Completing the square for a well with exponential walls

(a) A particle on the line has H = −d²/dx² + V with V = 2e^(−2x) + (1/4)e^x + 9e^(2x) (ħ²/2m = 1). E₀ is its lowest energy. Bound E₀ from below by factorizing H, and from above by a trial state.
(b) As in (a), with V = 2e^(−2x) + 2e^x + 9e^(2x).
(c) As in (a), with V = 2e^(−2x) + 9e^x + 9e^(2x).

Bounds are rounded outwards (lower ones down, upper ones up). Gaps, and the percentages by which bounds miss, come from the rounded numbers as printed.

(a) Put y = e^(−x) > 0, so that y′ = −y and V = 2y² + 1/(4y) + 9/y².

For real W(x), integrating ‖ψ′ + Wψ‖² by parts gives H = A†A + U, with A = d/dx + W and U = V + W′ − W². As A†A ≥ 0, E₀ ≥ inf U, and a number lies under U if the difference can be written with no negative term.

With W = a/y, U = 2y² + (a + 1/4)/y + (9 − a²)/y², and inf U is largest near a = 0.732. For W = 1/y,
  W′ = 1/y and W² = 1/y²
  U = 2y² + 5/(4y) + 8/y²
  y²(U − 35/4) = 2y⁴ − 35y²/4 + 5y/4 + 8 = (y − 3/2)²(2y² + 6y + 3/4) + 4(y − 5/4)² + 1/16 ≥ 0
so E₀ ≥ 35/4 = 8.75.

With W = by + a/y, U = (2 − b²)y² − by − 2ab + (a + 1/4)/y + (9 − a²)/y², and inf U is largest near a = 3.00 and b = −1.41. For W = 3/y − 7y/5,
  W′ = 7y/5 + 3/y and W² = 49y²/25 − 42/5 + 9/y²
  U = y²/25 + 7y/5 + 42/5 + 13/(4y)
  y(U − 51/4) = y³/25 + 7y²/5 − 87y/20 + 13/4 = (y − 3/2)²(y/25 + 29/25) + (9/25)(y − 4/3)² ≥ 0
so E₀ ≥ 51/4 = 12.75.

Upper bound. The mean energy of any trial state is at least E₀. Take ψ = φ = y^(9/2) e^(−3y), so that ψ′/φ = 3y − 9/2. Averaging over the normalized φ², ⟨yⁿ⁺¹⟩/⟨yⁿ⟩ = (n + 9)/6, so ⟨1/y²⟩ = 9/14, ⟨1/y⟩ = 3/4, ⟨y⟩ = 3/2 and ⟨y²⟩ = 5/2. Then
  kinetic = ⟨9y² − 27y + 81/4⟩ = 45/2 − 81/2 + 81/4 = 9/4
  potential = ⟨2y² + 1/(4y) + 9/y²⟩ = 5 + 3/16 + 81/14 = 1229/112
and E₀ ≤ 9/4 + 1229/112 = 1481/112 < 13.23.

So 12.75 ≤ E₀ ≤ 13.23, a gap of 11% of the zero-point energy (4.37). Numerically (uncertified) E₀ ≈ 13.023. On the same scale the lower bounds 8.75 and 12.75 miss it by 98% and 6.2%, and the upper by 4.7%. In the numerical state, and for the last W, ⟨A†A⟩ makes up 3% of E₀ − 51/4 and ⟨U − 51/4⟩ the other 97%.

(b) Put y = e^(−x) > 0, so that y′ = −y and V = 2y² + 2/y + 9/y².

With W = ay, U = (2 − a²)y² − ay + 2/y + 9/y², and inf U is largest near a = −0.330. For W = −y/2,
  W′ = y/2 and W² = y²/4
  U = 7y²/4 + y/2 + 2/y + 9/y²
  y²(U − 29/3) = 7y⁴/4 + y³/2 − 29y²/3 + 2y + 9 = (y − 3/2)²(7y²/4 + 23y/4 + 175/48) + 51/64 ≥ 0
so E₀ ≥ 29/3 > 9.66.

With W = by + a/y, U = (2 − b²)y² − by − 2ab + (a + 2)/y + (9 − a²)/y², and inf U is largest near a = 3.00 and b = −1.37. For W = 3/y − 4y/3,
  W′ = 4y/3 + 3/y and W² = 16y²/9 − 8 + 9/y²
  U = 2y²/9 + 4y/3 + 8 + 5/y
  y(U − 69/5) = 2y³/9 + 4y²/3 − 29y/5 + 5 = (2/9)y(y − 3/2)² + 2(y − 63/40)² + 31/800 ≥ 0
so E₀ ≥ 69/5 = 13.8.

Upper bound. Take ψ = φ = y⁵ e^(−3y), so that ψ′/φ = 3y − 5. Averaging over the normalized φ², ⟨yⁿ⁺¹⟩/⟨yⁿ⟩ = (n + 10)/6, so ⟨1/y²⟩ = 1/2, ⟨1/y⟩ = 2/3, ⟨y⟩ = 5/3 and ⟨y²⟩ = 55/18. Then
  kinetic = ⟨9y² − 30y + 25⟩ = 55/2 − 50 + 25 = 5/2
  potential = ⟨2y² + 2/y + 9/y²⟩ = 55/9 + 4/3 + 9/2 = 215/18
and E₀ ≤ 5/2 + 215/18 = 130/9 < 14.45.

So 13.80 ≤ E₀ ≤ 14.45, a gap of 15% of the zero-point energy (4.44). Numerically (uncertified) E₀ ≈ 14.267. On the same scale the lower bounds 9.66 and 13.80 miss it by 104% and 11%, and the upper by 4.1%. In the numerical state, and for the last W, ⟨A†A⟩ makes up 4% of E₀ − 69/5 and ⟨U − 69/5⟩ the other 96%.

(c) Put y = e^(−x) > 0, so that y′ = −y and V = 2y² + 9/y + 9/y².

With W = ay, U = (2 − a²)y² − ay + 9/y + 9/y², and inf U is largest near a = −0.295. For W = −y/2,
  W′ = y/2 and W² = y²/4
  U = 7y²/4 + y/2 + 9/y + 9/y²
  y²(U − 14) = 7y⁴/4 + y³/2 − 14y² + 9y + 9 = y(y − 5/3)²(7y/4 + 19/3) + (9/4)(y − 2)² + 11y/27 ≥ 0
so E₀ ≥ 14.

With W = by + a/y, U = (2 − b²)y² − by − 2ab + (a + 9)/y + (9 − a²)/y², and inf U is largest near a = 3.00 and b = −1.16. For W = 3/y − 5y/4,
  W′ = 5y/4 + 3/y and W² = 25y²/16 − 15/2 + 9/y²
  U = 7y²/16 + 5y/4 + 15/2 + 12/y
  y(U − 71/4) = 7y³/16 + 5y²/4 − 41y/4 + 12 = (y − 2)²(7y/16 + 3) ≥ 0
so E₀ ≥ 71/4 = 17.75.

With W = ky + b + a/y, U = (2 − k²)y² − (2bk + k)y − 2ak − b² + (−2ab + a + 9)/y + (9 − a²)/y², and inf U is largest near a = 3.00, b = 0.577 and k = −1.41. For W = −7y/5 + 3/5 + 3/y,
  W′ = 7y/5 + 3/y and W² = 49y²/25 − 42y/25 − 201/25 + 18/(5y) + 9/y²
  U = y²/25 + 77y/25 + 201/25 + 42/(5y)
  y(U − 183/10) = y³/25 + 77y²/25 − 513y/50 + 42/5 = (y − 3/2)²(y/25 + 53/40) + (15/8)(y − 17/10)² ≥ 0
so E₀ ≥ 183/10 = 18.3.

Upper bound. Take ψ = φ = y^(11/2) e^(−3y), so that ψ′/φ = 3y − 11/2. Averaging over the normalized φ², ⟨yⁿ⁺¹⟩/⟨yⁿ⟩ = (n + 11)/6, so ⟨1/y²⟩ = 2/5, ⟨1/y⟩ = 3/5, ⟨y⟩ = 11/6 and ⟨y²⟩ = 11/3. Then
  kinetic = ⟨9y² − 33y + 121/4⟩ = 33 − 121/2 + 121/4 = 11/4
  potential = ⟨2y² + 9/y + 9/y²⟩ = 22/3 + 27/5 + 18/5 = 49/3
and E₀ ≤ 11/4 + 49/3 = 229/12 < 19.09.

So 18.30 ≤ E₀ ≤ 19.09, a gap of 17% of the zero-point energy (4.73). Numerically (uncertified) E₀ ≈ 18.915. On the same scale the lower bounds 14.00, 17.75 and 18.30 miss it by 104%, 25% and 13%, and the upper by 3.7%. In the numerical state, and for the last W, ⟨A†A⟩ makes up 6% of E₀ − 183/10 and ⟨U − 183/10⟩ the other 94%.